From DQG towards DQG+T1+T2, one inequality at a time: BeF⁻, (8e, 7o)

The bond length is set to 1.44 Å. H is the Coulomb Hamiltonian of 8 electrons in the 7 natural orbitals of a ¹A₁ CASSCF/def2-TZVP solution, with 3 inner orbitals (3 a₁) kept full. This finite model is defined by its integrals in double precision, and its lower bounds say nothing about the continuum.

Orbitals (C2v labels; outer means beyond the valence shells):
1 (a₁): F 2sσ
2 (a₁): F 2pσ
3 (b₁), 4 (b₂): F 2pπ
5 (b₁), 6 (b₂): outer F pπ
7 (a₁): partly outer F pσ

The determinant Φ with occupations |2222000⟩ lies at −114.1558 hartree. E is H's lowest singlet eigenvalue, in millihartree (mEh) from there, and −E will be called the correlation energy. Starting from the DQG lower bound, how much does each short violated inequality of type T1 or T2 buy?

Energy bounds are rounded outwards (lower ones down, upper ones up). The gaps and percentages that follow come from the printed numbers.

⟨H⟩ is linear in the one- and two-electron density matrices (the moments), so its minimum under conditions that every state obeys is a lower bound, here certified in interval arithmetic. The minimizing moments are called the optimum. With annihilators a, occupations n = a†a and their total N, ⟨B†B⟩ ≥ 0 for any linear combination B of monomials aa (D), a†a† (Q) or a†a (G). For aaa (T1) or a†aa (T2), the three-electron terms cancel in ⟨B†B + BB†⟩ ≥ 0. The moments are spin-invariant, and obey the sum rules ⟨X(N − 8)⟩ = ⟨XS_z⟩ = 0 for X = 1 or a†a.

Full CI (142 ¹A₁ functions) gives a state Ψ with the leading weights |2222000⟩ 0.973, |2211110⟩ 0.0059, |2112101⟩ 0.0051, |2121011⟩ 0.0051, |2202200⟩ 0.0033, |2220020⟩ 0.0033 and occupations 2.000, 1.983, 1.981, 1.981, 0.019, 0.019, 0.017. Ψ proves E ≤ −103.6731 and is numerically exact, so a lower bound's gap to that is its own slack. DQG gives E ≥ −105.663, a gap of 1.9% of the correlation energy, and DQG+T1+T2 gives E ≥ −103.8716 (0.19%, in 0.6 s). Each step below finds a few monomials that expose a violation in the last optimum, imposes the condition on all their combinations (a small block of its matrix), and minimizes again. Progress is given as a share of the way from DQG to DQG+T1+T2. Moments are uncertified, and those of the DQG optimum include the occupations 1.999, 1.982, 1.981, 1.981, 0.020, 0.020, 0.018.

Step 1. The optimum violates T2 on orbitals 1 [F 2sσ] and 5 [outer F pπ]. For B = a†₁↓a₅↑a₁↑ (braces are anticommutators), {B†, B} = n₁↑(1−n₁↓)n₅↑ + (1−n₁↑)n₁↓(1−n₅↑) = n₁↓ − n₁↑n₁↓ + n₁↑n₅↑ − n₁↓n₅↑ has the mean 0.00003 in Ψ, but −0.00008 in that optimum. Then E ≥ −105.623, up by 0.040, and 2.2% of the way.

Step 2. The optimum violates T2 on orbitals 1 [F 2sσ] and 6 [outer F pπ]. For B = a†₁↓a₆↑a₁↑, {B†, B} = n₁↑(1−n₁↓)n₆↑ + (1−n₁↑)n₁↓(1−n₆↑) = n₁↓ − n₁↑n₁↓ + n₁↑n₆↑ − n₁↓n₆↑ has the mean 0.00003 in Ψ, but −0.00011 in that optimum. Then E ≥ −105.546, up by 0.077, and 6.5% of the way.

Step 3. The optimum violates T1 on orbitals 2 [F 2pσ] and 7 [partly outer F pσ]. For B = a₇↓a₇↑a₂↑, {B†, B} = n₂↑n₇↑n₇↓ + (1−n₂↑)(1−n₇↑)(1−n₇↓) = 1 − n₂↑ − n₇↑ − n₇↓ + n₂↑n₇↑ + n₂↑n₇↓ + n₇↑n₇↓ has the mean 0.00026 in Ψ, but −0.00005 in that optimum. Then E ≥ −105.545, up by 0.001, and 6.6% of the way.

Step 4. The optimum violates T1 on orbitals 2 [F 2pσ], 5 [outer F pπ] and 7 [partly outer F pσ]. Take B₁ = a₅↓a₅↑a₂↑ and B₂ = a₇↓a₇↑a₂↑.
rounded mean of | Ψ | after step 3
{B₁†, B₁} = n₂↑n₅↑n₅↓ + (1−n₂↑)(1−n₅↑)(1−n₅↓) = 1 − n₂↑ − n₅↑ − n₅↓ + n₂↑n₅↑ + n₂↑n₅↓ + n₅↑n₅↓ | 0.00926 | 0.00958
{B₂†, B₂} = n₂↑n₇↑n₇↓ + (1−n₂↑)(1−n₇↑)(1−n₇↓) | 0.00026 | 0.00000
{B₁†, B₂} = [n₂↑ + (1−n₂↑)]a†₅↑a†₅↓a₇↓a₇↑ = a†₅↑a†₅↓a₇↓a₇↑ | 0.00094 | 0.00083
In the last column B₂ has a mean square of about zero, which by Cauchy–Schwarz leaves no room for such a cross term. For B = B₁ − 8B₂, ⟨B†B + BB†⟩ = 0.00958 + 64×0.00000 − 16×0.00083 = −0.00370, against 0.01086 in Ψ. Then E ≥ −105.543, up by 0.002, and 6.7% of the way.

Step 5. The optimum violates T2 on orbitals 2 [F 2pσ], 3, 4 [F 2pπ], 6 [outer F pπ] and 7 [partly outer F pσ]. Take B₁ = a†₃↓a₆↑a₄↑ and B₂ = a†₃↓a₇↑a₂↑.
rounded mean of | Ψ | after step 4
{B₁†, B₁} = (1−n₃↓)n₄↑n₆↑ + n₃↓(1−n₄↑)(1−n₆↑) = n₃↓ − n₃↓n₄↑ − n₃↓n₆↑ + n₄↑n₆↑ | 0.00026 | 0.00014
{B₂†, B₂} = n₂↑(1−n₃↓)n₇↑ + (1−n₂↑)n₃↓(1−n₇↑) | 0.00025 | 0.00001
{B₁†, B₂} = [(1−n₃↓) + n₃↓]a†₄↑a†₆↑a₇↑a₂↑ = a†₄↑a†₆↑a₇↑a₂↑ | 0.00015 | 0.00015
In the last column the cross term's size exceeds the Cauchy–Schwarz limit √(0.00014×0.00001) = 0.00004. For B = B₁ − B₂, ⟨B†B + BB†⟩ = 0.00014 + 0.00001 − 2×0.00015 = −0.00015, against 0.00021 in Ψ. Then E ≥ −105.542, up by 0.001, and 6.8% of the way.

Step 6. The optimum violates T1 on orbitals 1 [F 2sσ], 3 [F 2pπ] and 5 [outer F pπ]. Take B₁ = a₃↑a₁↓a₁↑ and B₂ = a₅↓a₅↑a₃↑.
rounded mean of | Ψ | after step 5
{B₁†, B₁} = n₁↑n₁↓n₃↑ + (1−n₁↑)(1−n₁↓)(1−n₃↑) = 1 − n₁↑ − n₁↓ − n₃↑ + n₁↑n₁↓ + n₁↑n₃↑ + n₁↓n₃↑ | 0.99044 | 0.99016
{B₂†, B₂} = n₃↑n₅↑n₅↓ + (1−n₃↑)(1−n₅↑)(1−n₅↓) | 0.00027 | −0.00001
{B₁†, B₂} = [n₃↑ + (1−n₃↑)]a†₁↑a†₁↓a₅↓a₅↑ = a†₁↑a†₁↓a₅↓a₅↑ | −0.00847 | −0.01041
The last column's −0.00001 for B₂ is already impossible, and the cross term makes it worse. For B = B₁ + 57B₂, ⟨B†B + BB†⟩ = 0.99016 − 3249×0.00001 − 114×0.01041 = −0.22907, against 0.90209 in Ψ. Then E ≥ −105.538, up by 0.004, and 7.0% of the way.

Step 7. The optimum violates T1 on orbitals 2 [F 2pσ], 4 [F 2pπ], 6 [outer F pπ] and 7 [partly outer F pσ]. Take B₁ = a₇↑a₄↑a₂↓ and B₂ = a₆↑a₄↓a₄↑.
rounded mean of | Ψ | after step 6
{B₁†, B₁} = n₂↓n₄↑n₇↑ + (1−n₂↓)(1−n₄↑)(1−n₇↑) = 1 − n₂↓ − n₄↑ − n₇↑ + n₂↓n₄↑ + n₂↓n₇↑ + n₄↑n₇↑ | 0.00586 | 0.00605
{B₂†, B₂} = n₄↑n₄↓n₆↑ + (1−n₄↑)(1−n₄↓)(1−n₆↑) | 0.00027 | −0.00001
{B₁†, B₂} = −[n₄↑ + (1−n₄↑)]a†₂↓a†₇↑a₆↑a₄↓ = −a†₂↓a†₇↑a₆↑a₄↓ | −0.00058 | −0.00065
The last column's −0.00001 for B₂ is already impossible, and the cross term makes it worse. For B = B₁ + 6B₂, ⟨B†B + BB†⟩ = 0.00605 − 36×0.00001 − 12×0.00065 = −0.00211, against 0.00862 in Ψ. Then E ≥ −105.538, with no visible gain.

Step 8. The optimum violates T1 on orbitals 1 [F 2sσ], 2 [F 2pσ] and 7 [partly outer F pσ]. Take B₁ = a₇↑a₂↑a₁↓ and B₂ = a₇↑a₂↓a₂↑.
rounded mean of | Ψ | after step 7
{B₁†, B₁} = n₁↓n₂↑n₇↑ + (1−n₁↓)(1−n₂↑)(1−n₇↑) = 1 − n₁↓ − n₂↑ − n₇↑ + n₁↓n₂↑ + n₁↓n₇↑ + n₂↑n₇↑ | 0.00036 | 0.00027
{B₂†, B₂} = n₂↑n₂↓n₇↑ + (1−n₂↑)(1−n₂↓)(1−n₇↑) | 0.00030 | 0.00000
{B₁†, B₂} = −[n₂↑n₇↑ − (1−n₂↑)(1−n₇↑)]a†₁↓a₂↓ = (1 − n₂↑ − n₇↑)a†₁↓a₂↓ | −0.00007 | −0.00016
In the last column B₂ has a mean square of about zero, which by Cauchy–Schwarz leaves no room for such a cross term. For B = B₁ + 2B₂, ⟨B†B + BB†⟩ = 0.00027 + 4×0.00000 − 4×0.00016 = −0.00037, against 0.00128 in Ψ. Then E ≥ −105.534, up by 0.004, and 7.2% of the way.

Some later steps, taken in the same way:
step | type | the block's lowest eigenvalue | E ≥ | of the way | gap over −E
10 | T2 | −0.000044 | −105.529 | 7.5% | 1.8%
15 | T1 | −0.000071 | −105.507 | 8.7% | 1.8%
20 | T2 | −0.000028 | −105.489 | 9.7% | 1.8%
30 | T1 | −0.000048 | −105.451 | 12% | 1.7%
40 | T2 | −0.000009 | −105.414 | 14% | 1.7%

At step 10, withdrawing the block of step 1, 2, 3, 4, 5, 6, 7 or 8 would cost 0.070, 0.083, under 0.001, 0.007, 0.003, 0.003, 0.002 or 0.006 mEh. After step 40, the whole matrices still have an eigenvalue of −0.00026 in T1 and −0.00039 in T2.